Casimir inequalities for a spin-½ Heisenberg strip with four sites, one triangle and one pentagon per cell

Each cell n ∈ ℤ has spins aₙ, bₙ, cₙ and dₙ of length ½ (ħ = 1), and

H = Σₙ [aₙ·bₙ + aₙ·cₙ + aₙ·aₙ₊₁ + bₙ·aₙ₊₁ + 2 cₙ·dₙ + dₙ·bₙ₊₁].

Bound the ground-state energy per cell, e, in exact rationals by adding angular momenta.

Bounds and percentage ranges are rounded outwards (lower ends down, upper ends up). The gap and percentages come from the printed bounds.

Averaged over n, let x = ⟨aₙ·bₙ⟩, y = ⟨aₙ·cₙ⟩, z = ⟨aₙ·aₙ₊₁⟩, u = ⟨bₙ·aₙ₊₁⟩, v = ⟨cₙ·dₙ⟩ and w = ⟨dₙ·bₙ₊₁⟩, so that e = x + y + z + u + 2v + w. A block here is two groups of spins, with one coupling inside each and one between them. The pairs in a group of total length A add up to [A(A + 1) − Σs(s + 1)]/2, and groups of lengths A ≥ B have a scalar product in [−B(A + 1), AB]. A block's lowest level is a linear inequality on the means, and a linear program combines these.

Single bonds give x ≥ −3/4, y ≥ −3/4, z ≥ −3/4, u ≥ −3/4, v ≥ −3/4 and w ≥ −3/4, so e ≥ −3/4 − 3/4 − 3/4 − 3/4 − 3/2 − 3/4 = −21/4 = −5.25.

Blocks of three spins:
- (a₁ + b₁ + a₂)² ≥ 3/4 (spin ½ or more) puts its three pairs' sum at or above (3/4 − 3×3/4)/2, so x + z + u ≥ −3/4 (the last optimum had −9/4).
- c₁·(a₁ + d₁) ≥ −½×(1 + 1), so y + v ≥ −1 (was −3/2).
- d₁·(c₁ + b₂) ≥ −½×(1 + 1), so v + w ≥ −1 (was −3/2).
Then e = (x + z + u) + (y + v) + (v + w) ≥ −3/4 − 1 − 1 = −11/4 = −2.75. An optimal point is x = 1/4, y = −1/2, z = −1/2, u = −1/2, v = −1/2, w = −1/2. Such blocks of four, five or six gain nothing in x, y, z, u, v and w alone.

All two-group blocks of up to six among nine consecutive spins (ordered a₁, b₁, c₁, d₁, a₂, …), with 32 unknowns, stay at −11/4.

From above, take products of blocks in which two groups at full length are coupled to their least total spin. The projection theorem gives the moments, and a bond between blocks has their product. Periods of 1 and 2 cells were searched.
- Single spins, repeated every cell: point a₁, d₁ up and b₁, c₁ down. Then x = −1/4, y = −1/4, z = 1/4, u = −1/4, v = −1/4 and w = −1/4, so e ≤ −5/4 = −1.25.
- Pairs, repeated every cell: couple a₁ with b₁ to a singlet, so that ⟨a₁·b₁⟩ = −3/4; likewise c₁ with d₁. Then x = −3/4, y = 0, z = 0, u = 0, v = −3/4 and w = 0, so e ≤ −9/4 = −2.25.
- Up to five spins: nothing lower was found.

Numerically, locally translation-invariant density matrices on 11 spins certify e ≥ −2.473 (0.9 s for the best cluster tried), and a matrix-product state of bond dimension 32 certifies e ≤ −2.439 (0.7 s). The gap between the rational bounds −11/4 and −9/4 is 0.500, about 21% of |e| ≈ 2.439. By the numerical bounds, the rational lower bound's own error is 55 to 63% of that gap.

The matrix-product state has x = −0.556, y = −0.243, z = 0.117, u = −0.237, v = −0.655 and w = −0.211 (uncertified). Its excess over −11/4 is the sum of each inequality's slack times its multiplier:

inequality | slack | multiplier | product
x + z + u ≥ −3/4 | 0.074 | 1 | 0.074
y + v ≥ −1 | 0.102 | 1 | 0.102
v + w ≥ −1 | 0.134 | 1 | 0.134

These products, from the rounded means, add up to 0.310.

With coupling J on the x, y, z, u and w bonds, e = Jx + Jy + Jz + Ju + 2v + Jw. The inequalities above give:

J | optimal x, y, z, u, v, w | e ≥
0 to 1 | −3/4, −1/4, −1/4, 1/4, −3/4, −1/4 | −3/2 − (5/4)J
1 to 8 | −1/4, −3/4, −1/4, −1/4, −1/4, −3/4 | −1/2 − (9/4)J